The magnetization curve of the spin-½ Heisenberg four-leg tube

Each cell n ∈ ℤ has spins aₙ, bₙ, cₙ and dₙ of length ½ (ħ = 1), and

H = H₀ − h Sᶻ_total, with H₀ = Σₙ [aₙ·aₙ₊₁ + bₙ·bₙ₊₁ + cₙ·cₙ₊₁ + dₙ·dₙ₊₁ − aₙ·bₙ − aₙ·cₙ − bₙ·dₙ − cₙ·dₙ].

Bound M, the ground state's Sᶻ per cell, for h ≥ 0.

Bounds on energies, M and h are rounded outwards (lower ones down, upper ones up). Widths come from the printed bounds.

Let e(h) be the ground-state energy per cell. At h = 1.6, the translates of

K = a₁·a₂ + b₁·b₂ + c₁·c₂ + d₁·d₂ − 0.5 a₁·b₁ − 0.5 a₂·b₂ − 0.5 a₁·c₁ − 0.5 a₂·c₂ − 0.5 b₁·d₁ − 0.5 b₂·d₂ − 0.5 c₁·d₁ − 0.5 c₂·d₂ − 0.8 aᶻ₁ − 0.8 aᶻ₂ − 0.8 bᶻ₁ − 0.8 bᶻ₂ − 0.8 cᶻ₁ − 0.8 cᶻ₂ − 0.8 dᶻ₁ − 0.8 dᶻ₂

add up to H. The lowest sectors of K begin at −3.301 for total Sᶻ = 0 (70 states), −3.477 for 1 (56), −3.502 for 2 (28) and −3.4 for 3 (8). So e(1.6) ≥ −3.502.

Below, L ≤ e comes in the same way from clusters of up to eleven spins, with optimized weights. These are separate certificates, which are not printed, and L(1.6) = −3.423 improves on the bound from K. A matrix-product state with ⟨H₀⟩ ≤ ε and magnetization m (both rounded safely) gives e ≤ U = ε − hm, rounded up. Reversing all spins shows that M ≥ 0 for h > 0. A ground state at h is a trial state at h′, so (h′ − h)M ≤ U(h) − L(h′), and the best h′ on each side gives the last column. A cluster certificate proves M = 2 for h > 2.001.

h | ε | m | U | L | proved M
0 | −2.4112 | 0 | −2.4112 | −2.693 | within ±0.56
0.2 | −2.3994 | 0.1167 | −2.4227 | −2.704 | 0 to 0.66
0.4 | −2.3595 | 0.2489 | −2.459 | −2.736 | 0 to 0.77
0.6 | −2.2879 | 0.3919 | −2.523 | −2.79 | 0 to 0.89
0.8 | −2.1799 | 0.5459 | −2.6166 | −2.869 | 0 to 1.01
1 | −2.0289 | 0.7134 | −2.7423 | −2.971 | 0.04 to 1.14
1.2 | −1.8248 | 0.8986 | −2.9031 | −3.075 | 0.20 to 1.29
1.4 | −1.5536 | 1.107 | −3.1034 | −3.232 | 0.39 to 1.44
1.6 | −1.1971 | 1.3442 | −3.3478 | −3.423 | 0.68 to 1.64
1.8 | −0.7292 | 1.619 | −3.6434 | −3.676 | 1.10 to 1.79
2 | 0.00001 | 2 | −3.99999 | −4.00001 | 1.61 to 2
2.2 | 0 | 2 | −4.4 | −4.4 | 2

The trial magnetization rises at every step of this grid until it saturates.

At h = 1, the rows 0 and 1.6 give (−2.693 + 2.7423)/1 ≤ M ≤ (−2.7423 + 3.423)/0.6. That interval depends on the cluster (a run of sites in the order a₁, b₁, c₁, d₁, a₂, …) as follows.

best of up to three clusters of each length, by the sum of both L | L(0) | L(1.6) | M(1) | width, as a part of saturation | time
a₁…d₂ | −3.301 | −3.502 | 0 to 1.27 | 64% | 0.09 s
b₁…b₃ | −3.074 | −3.473 | 0 to 1.22 | 61% | 0.2 s
b₁…c₃ | −2.87 | −3.445 | 0 to 1.18 | 59% | 0.4 s
first table (up to 11 spins) | −2.693 | −3.423 | 0.04 to 1.14 | 55% | 1 s

The rounded table can't prove an exactly flat plateau, but it limits how wide one can be. A state of magnetization M has ⟨H₀⟩ ≥ L + hM for every row of the first table. To be a ground state it must lie at or below every trial energy, which is possible only between the fields listed here for chosen values of M.

M | ⟨H₀⟩ ≥ | lowest h | highest h
0 | −2.693 | 0 | (−2.0289 + 2.693)/0.7134 ≤ 0.94
1 | −1.823 | (−1.823 + 2.1799)/(1 − 0.5459) ≥ 0.78 | (−0.7292 + 1.823)/(1.619 − 1) ≤ 1.77